Gap of an XYZ ferromagnet at its factorizing field on the Lieb lattice

Spins ½ sit on the Lieb lattice (each corner site has 4 neighbours; each edge site has 2 neighbours). H sums a term h over the bonds: P + (3/2)Q, where P projects on 3|↑↑⟩ − 5|↓↓⟩ and Q on the singlet. Bound the least nonzero level Δ in the limit of large tori.

All bounds are rounded outwards (lower ones down, upper ones up). The percentage width comes from the printed bounds.

In Pauli matrices, h = 5/8 − (81/136)XX′ − (21/136)YY′ − (1/8)ZZ′ − (2/17)(Z + Z′). The two uniform products of |↑⟩ ± (√15/5)|↓⟩ have zero energy, and overlap by 1/4 per site.

Upper bounds. Call one ground state's spin 0 and the orthogonal spin 1. Then h gives 01 the energy 81/68 and 11 the energy 2/17, with amplitude −21/68 for 01 ↔ 10 and −√15/17 for 01 ↔ 11. Waves of a few flips become orthogonal to both ground states on large tori. One flip spread evenly over all sites costs 8/3 × 15/17 = 40/17. The normalized uniform waves of one flip on corner sites, one flip on edge sites and two on bonds have the matrix [[81/17,−21√2/34,−2√15/17], [−21√2/34,81/34,−√30/17], [−2√15/17,−√30/17,83/17]], whose lowest level gives Δ ≤ 2.03. The best one-flip Bloch wave found gives Δ ≤ 2.10. Bloch waves of all configurations within 1, 2 moves of one flip (7, 23 per cell, 0.04 s) give 2.03, 2.02, and 96.2% of the best one's weight is on single flips. Allowing up to 5 moves gains nothing in the first 3 digits.

Lower bounds come from H² ≥ γH. In H², products of disjoint bonds are ≥ 0, and adjacent ones obey {h,h′} ≥ −c(h + h′), with c set by the worse parity sector of three spins:
on ↓↑↑, ↑↓↑, ↑↑↓, ↓↓↓: h + h′ = [[69,−51,0,−30], [−51,102,−51,0], [0,−51,69,−30], [−30,0,−30,100]]/68, {h,h′} = [[1836,−3519,3501,−3030], [−3519,5202,−3519,3060], [3501,−3519,1836,−3030], [−3030,3060,−3030,5000]]/4624, c = 0.3549 ≤ 0.355
Also h ≤ h² ≤ (3/2)h. So each bond is left with γ = 1 − 4 × 0.355 ≈ −0.42, which proves nothing.

Knabe's argument squares the star of bonds at each site, which counts each adjacent pair once and each h² twice. The star of 4 at corner sites has gap ≥ 0.992 (a root of 4624x⁴ − 55624x³ + 225825x² − 352332x + 177120) and the star of 2 at edge sites has gap ≥ 0.866 (a root of 68x² − 239x + 156). Then each bond is left with γ = 0.992 + 0.866 − 3/2, and Δ ≥ 0.358.
The octagons of bonds have gap ≥ 1.338. Square each instead, with weight 1/2 so that no product is overcounted, correct the count of h², and pay c for the adjacent pairs left over. Then each bond is left with γ = 1 × 1.338 − 2 × 0.355, and Δ ≥ 0.628.

A semidefinite program instead splits H² − γH, sharing out its nearby products and each P and Q among clusters so that every cluster's operator is ≥ 0:
clusters added | shapes so far | unknown weights | Δ ≥ | seconds
three connected sites | 2 | 4 | fails (≈ −0.050) | 0.01
a site with its neighbours and all their mutual bonds | 3 | 7 | 0.726 | 0.04
loops of 8 sites | 4 | 15 | 1.38 | 0.6
all connected sets of 4 | 6 | 27 | 1.38 | 0.6
all connected sets of 5 | 11 | 69 | 1.63 | 0.7
Without the products of disjoint bonds, the last row would give 0.736.

So 1.63 ≤ Δ ≤ 2.02, a width of 19% of the upper bound.